Model of an ion on its second red and first blue sidebands with a Stark term and a Kerr term: which of two sectors lies lower

A doublet (σz = ±1, σ₊ = σ₋† = |↑⟩⟨↓|) couples to an untruncated oscillator a. In units of a's quantum,
H = a†a + 0.25σz − 0.25σz a†a + 0.1a†²a² + 0.6(a²σ₊ + a†²σ₋) + 0.4(a†σ₊ + aσ₋).
E₁ is the lowest energy among the states that H connects to |0,↓⟩ (no quanta), and E₂ the same for |0,↑⟩. Enclose E₂ − E₁.

Bounds are rounded outwards (lower ones down, upper ones up), and pivots are rounded down. Gaps come from the printed numbers.

First sector. a²σ₊ annihilates |0,↓⟩, and a†σ₊ and a†²σ₋ alternately generate |0,↓⟩, |1,↑⟩, |3,↓⟩, |4,↑⟩, |6,↓⟩, …. In this chain d(n) = ⟨n|H|n⟩ and β(n) = ⟨n−1|H|n⟩², counting sites from 0.
|3j,↓⟩: d(2j) = 3j − 0.25 + 0.25(3j) + 0.1(3j)(3j−1) = 0.9j² + 3.45j − 0.25, β(2j) = 0.36(3j)(3j−1).
|3j+1,↑⟩: d(2j+1) = (3j+1) + 0.25 − 0.25(3j+1) + 0.1(3j+1)(3j) = 0.9j² + 2.55j + 1, β(2j+1) = 0.16(3j+1).
Thus d = −0.25, 1, 4.1, 4.45, 10.25, 9.7, 18.2, 16.75, … and β = 0, 0.16, 2.16, 0.64, 10.8, 1.12, 25.92, 1.6, ….

Second sector. aσ₋ annihilates |0,↑⟩, and a†²σ₋ and a†σ₊ alternately generate |0,↑⟩, |2,↓⟩, |3,↑⟩, |5,↓⟩, |6,↑⟩, ….
|3j,↑⟩: d(2j) = 3j + 0.25 − 0.25(3j) + 0.1(3j)(3j−1) = 0.9j² + 1.95j + 0.25, β(2j) = 0.16(3j).
|3j+2,↓⟩: d(2j+1) = (3j+2) − 0.25 + 0.25(3j+2) + 0.1(3j+2)(3j+1) = 0.9j² + 4.65j + 2.45, β(2j+1) = 0.36(3j+2)(3j+1).
Thus d = 0.25, 2.45, 3.1, 8, 7.75, 15.35, 14.2, 24.5, … and β = 0, 0.72, 0.48, 7.2, 0.96, 20.16, 1.44, 39.6, ….

In the first sector, ψ = (50, −22, 7, −1) has Σψ² = 3034 and Σdψ² = −625 + 484 + 200.9 + 4.45 = 64.35, and the links subtract 2(1100√0.16 + 154√2.16 + 7√0.64) ≥ 1343.8, so ⟨H⟩ ≤ (64.35 − 1343.8)/3034 ≤ −0.421. For any weight q > 0, a link can lower the energy by at most qψ(n)² + (β/q)ψ(n−1)², by a completed square. So H ≥ diag R, with R(n) = d(n) − q(n) − β(n+1)/q(n+1) and q(0) = 0. In the second sector, q(2j) = 0.64(3j) and q(2j+1) = 1.5(3j+2) give
R(2j) = 0.9j² + 1.95j + 0.25 − 0.64(3j) − 0.24(3j+1) = 0.9j² − 0.69j + 0.01,
R(2j+1) = 0.9j² + 4.65j + 2.45 − 1.5(3j+2) − 0.25 = 0.9j² + 0.15j − 0.8.
Beyond site 3, R(n) ≥ R(4) = 2.23 ≥ x = −0.065, so there the pivots of H − x, eliminated inwards by p(n) = d(n) − x − β(n+1)/p(n+1), are at least q(n). From q(4) = 3.84, rounding down:
p(3): 8.065 − 0.96/3.84 → 7.815
p(2): 3.165 − 7.2/7.815 → 2.243
p(1): 2.515 − 0.48/2.243 → 2.301
p(0): 0.315 − 0.72/2.301 → 0.002
All are positive, so E₂ ≥ −0.065 > −0.421 ≥ E₁.

Conversely, for E₂, ψ = (50, −18, 6, −2) has Σψ² = 2864 and Σdψ² = 625 + 793.8 + 111.6 + 32 = 1562.4, and the links subtract 2(900√0.72 + 108√0.48 + 12√7.2) ≥ 1741.3, so ⟨H⟩ ≤ (1562.4 − 1741.3)/2864 ≤ −0.062. For E₁, q(2j) = 1.6(3j) and q(2j+1) = 0.8(3j+1) give
R(2j) = 0.9j² + 3.45j − 0.25 − 1.6(3j) − 0.2 = 0.9j² − 1.35j − 0.45,
R(2j+1) = 0.9j² + 2.55j + 1 − 0.8(3j+1) − 0.225(3j+2) = 0.9j² − 0.525j − 0.25.
Beyond site 3, R(n) ≥ R(4) = 0.45 ≥ x = −0.424, and from q(4) = 9.6:
p(3): 4.874 − 10.8/9.6 → 3.749
p(2): 4.524 − 0.64/3.749 → 4.353
p(1): 1.424 − 2.16/4.353 → 0.927
p(0): 0.174 − 0.16/0.927 → 0.001
Hence 0.356 ≤ E₂ − E₁ ≤ −0.062 + 0.424 = 0.362.

With more digits, and the two gaps' sum relative to the splitting of about 0.360:
last site kept | E₁ | E₂ | both gaps/splitting | decided | time
1 | [−0.90, −0.36] | [−0.068, −0.039] | 1.6 | yes | 6 ms
2 | [−0.4233, −0.4198] | [−0.0637, −0.0558] | 0.032 | yes | 10 ms
3 | [−0.42272, −0.42202] | [−0.06318, −0.06285] | 0.0029 | yes | 8 ms
4 | [−0.422642, −0.422626] | [−0.063051, −0.063007] | 1.7e-4 | yes | 20 ms
5 | [−0.4226364, −0.4226346] | [−0.06303997, −0.06303933] | 6.8e-6 | yes | 70 ms
So 0.3595946 ≤ E₂ − E₁ ≤ 0.3595971 from the last row, against 0.5 without the coupling. The last row's upper states have ⟨a†a⟩ ≈ 0.210 and ⟨σz⟩ ≈ −0.690, against ⟨a†a⟩ ≈ 0.277 and ⟨σz⟩ ≈ 0.761 (uncertified).

With the couplings scaled by λ:
λ | E₂ − E₁
0.25 | [0.487, 0.488]
0.5 | [0.453, 0.454]
0.75 | [0.406, 0.407]
1 | [0.359, 0.360]
1.25 | [0.326, 0.327]
1.5 | [0.307, 0.308]
2 | [0.178, 0.179]